Pairing of 22 active protons in orbits of a spherical Nilsson potential: quasi-spin bounds

Above a frozen core, the model keeps five levels (0g9/2, 0g7/2, 1d5/2, 0h11/2, 1d3/2) at ε = 0, 4.3, 4.9, 6.3, 7.3 MeV, with room for 5, 4, 3, 6, 2 time-reversed pairs. Of the 22 protons, one in 0h11/2 and one in 1d3/2 stay unpaired (seniority 2), and their fixed energy 13.6 is left out. With p_j pairs in level j, and S₊ = Σ S_j₊ creating a pair in any state,
H = 8.6 p₂ + 9.8 p₃ + 12.6 p₄ + 14.6 p₅ − G S₊S₋, G = 0.4 MeV.
Bound the lowest energy E in this sector.

Bounds are rounded outwards (lower ones down, upper ones up), and the terms that go into them to the safe side. Gaps come from the printed numbers, unless stated otherwise.

Blocking leaves Ω = 5, 4, 3, 5, 1 places for 10 pairs. The levels are quasi-spins 5/2, 2, 3/2, 5/2, 1/2, with S_j₊S_j₋ = p_j(Ω_j − p_j + 1). The Fermi sea p = (5, 4, 1, 0, 0) gives E ≤ 44.2 − 0.4·(5·1 + 4·1 + 1·3) = 39.4. The total quasi-spin is ≤ 9, so its Casimir gives S₊S₋ ≤ 10·9 = 90 and E ≥ 44.2 − 0.4·90 = 8.2. The state φ that attains 90 fills each level to 5/9, and has energy (5/9)·141.4 − 36 ≤ 42.56.

Pair vibrations (RPA). Close the lowest three levels, with twelve pairs and energy 63.8. Let b = S_j₋/√Ω_j above and S_j₊/√Ω_j below. Then b†b is at most the number of excitations and [b, b†] ≤ 1, so Bogoliubov's sum of squares for true bosons, if stable, still bounds H from below. Give the bosons the coupling 0.12, and bound the other 0.28 of G by the Casimir. The modes solve
5/z + 4/(z − 8.6) + 3/(z − 9.8) + 5/(12.6 − z) + 1/(14.6 − z) = 1/0.12.
At z = 10.796 the left side is at most 0.4632 + 1.8215 + 3.0121 + 2.7717 + 0.2629 < 1/0.12, so this chemical potential is stable, and the roots below that are ≤ 0.577, 9.002 and 10.796. Their shifts from the closed levels give the zero-point energy, and the two missing pairs count at the chemical potential, so E ≥ 63.8 − 2·10.796 − (0.577 − 0) − (9.002 − 8.6) − (10.796 − 9.8) − 0.28·90 ≥ 15.03.

Cauchy–Schwarz. Here the hole ordering S₊S₋ = S₋S₊ + 2 does better. With weights w = 0.17, 0.24, 0.19, 0.3, 0.1 of sum 1, S₋S₊ ≤ Σ S_j₋S_j₊/w_j, so H ≥ Σ f_j(p_j) − 0.8 with convex f_j:
f₁ = −(0.4/0.17)(p + 1)(5 − p), increments −7.06, −2.35, 2.35, 7.06, 11.76
f₂ = 8.6 p − (0.4/0.24)(p + 1)(4 − p), increments 5.27, 8.60, 11.93, 15.27
f₃ = 9.8 p − (0.4/0.19)(p + 1)(3 − p), increments 7.69, 11.91, 16.12
f₄ = 12.6 p − (0.4/0.3)(p + 1)(5 − p), increments 8.60, 11.27, 13.93, 16.60, 19.27
f₅ = 14.6 p − (0.4/0.1)(p + 1)(1 − p), increments 18.60
The 10 smallest increments end at 11.76 (next: 11.91) and give p = (5, 2, 1, 2, 0), so E ≥ 0 + 7.2 + 1.378 + 13.2 − 4 − 0.8 ≥ 16.97.

Two-level pieces. Write H as a sum of four pieces, each with one step of the spectrum and a share of G, so that E is at least the sum of their minima. With q pairs above level k, a piece is tridiagonal in q, for two quasi-spins that Perron–Frobenius makes maximal.
k | piece | quasi-spins | q | lowest ≥
1 | 8.6 q − 0.212 S₊S₋ | 5/2, 13/2 | 5 to 10 | 30.989
2 | 1.2 q − 0.06 S₊S₋ | 9/2, 9/2 | 1 to 9 | −0.967
3 | 2.8 q − 0.124 S₊S₋ | 6, 3 | 0 to 6 | −5.476
4 | 2 q − 0.004 S₊S₋ | 17/2, 1/2 | 0 to 1 | −0.321
Piece 1 has diagonal (32.4, 39.728, 47.904, 56.928, 66.8, 77.52) and off-diagonal −0.212·(√240, √392, √432, √360, √200). Shifted by −30.989, its pivots are 1.41, 1.09, 0.816, 2.15, 28.3, 46 > 0.
Piece 3 has diagonal (−3.72, −2.408, −0.6, 1.704, 4.504, 7.8, 11.592) and off-diagonal −0.124·(√180, √360, √480, √504, √420, √240). Shifted by 5.476, its pivots are 1.76, 1.49, 1.17, 0.848, 0.846, 5.64, 16 > 0.
Piece 4 has diagonal (−0.32, 1.672) and off-diagonal −0.004·(√80). Shifted by 0.321, its pivots are 0.00100, 0.71 > 0.
Summing all four, E ≥ 24.22.

Barta. No off-diagonal element of H is positive, so E is at least the least local energy Hψ/ψ of any ψ > 0. With the amplitude Π x_j^p_j on each placement of the 10 pairs, Hψ/ψ = Σ 2ε_j p_j − G[10 + (Σ p_j/x_j)(Σ (Ω_j − p_j) x_j)]. For x = 1, 0.52, 0.41, 0.27, 0.21, the five lowest of the 172 fillings p and the highest are
(5, 2, 3, 0, 0): 46.6 − 0.4·(10 + 16.1633·2.6) ≥ 25.79
(5, 4, 1, 0, 0): 44.2 − 0.4·(10 + 15.132·2.38) ≥ 25.79
(5, 0, 0, 4, 1): 65 − 0.4·(10 + 24.577·3.58) ≥ 25.80
(5, 3, 2, 0, 0): 45.4 − 0.4·(10 + 15.648·2.49) ≥ 25.81
(5, 0, 0, 5, 0): 63 − 0.4·(10 + 23.519·3.52) ≥ 25.88
(1, 4, 3, 2, 0): 89 − 0.4·(10 + 23.417·5.02) ≥ 37.97
So E ≥ 25.79.

The projected BCS state (S₁₊ + 0.36 S₂₊ + 0.29 S₃₊ + 0.19 S₄₊ + 0.14 S₅₊)¹⁰|blocked⟩/10! has a squared norm of about 0.00335, the t¹⁰ coefficient of (1 + t)⁵ (1 + 0.1296 t)⁴ (1 + 0.0841 t)³ (1 + 0.0361 t)⁵ (1 + 0.0196 t). It has ⟨p⟩ ≈ 4.63, 2.39, 1.45, 1.36, 0.164 and, from unrounded values, Σ 2ε_j⟨p_j⟩ ≤ 54.3194 and ⟨S₊S₋⟩ ≥ 65.2289, so E ≤ 54.3194 − 0.4·65.2289 ≤ 28.228. Barta's least and greatest local energies Hψ/ψ for a converged ψ > 0 (172 components, 20 ms) give 28.202 ≤ E ≤ 28.203, with ⟨p⟩ ≈ 4.64, 2.40, 1.47, 1.32, 0.170. That upper bound is a gain of 11.197 MeV on the sea, of which this projected state misses 0.22%.

The column G = 0.4 gives the gap from each lower bound above to 28.203, as a share of that gain. The other two use their own gains, and retuned, unrounded bounds.
method | G = 0.1 | G = 0.4 | G = 1.6 | time
Casimir | 1550% | 179% | 32% | <1 ms
bosons | 220% | 118% | 25% | 0.1 s
Cauchy–Schwarz | 518% | 100% | 50% | 70 ms
two-level pieces | 321% | 36% | 2.0% | 60 ms
Barta | 155% | 22% | 1.7% | 30 ms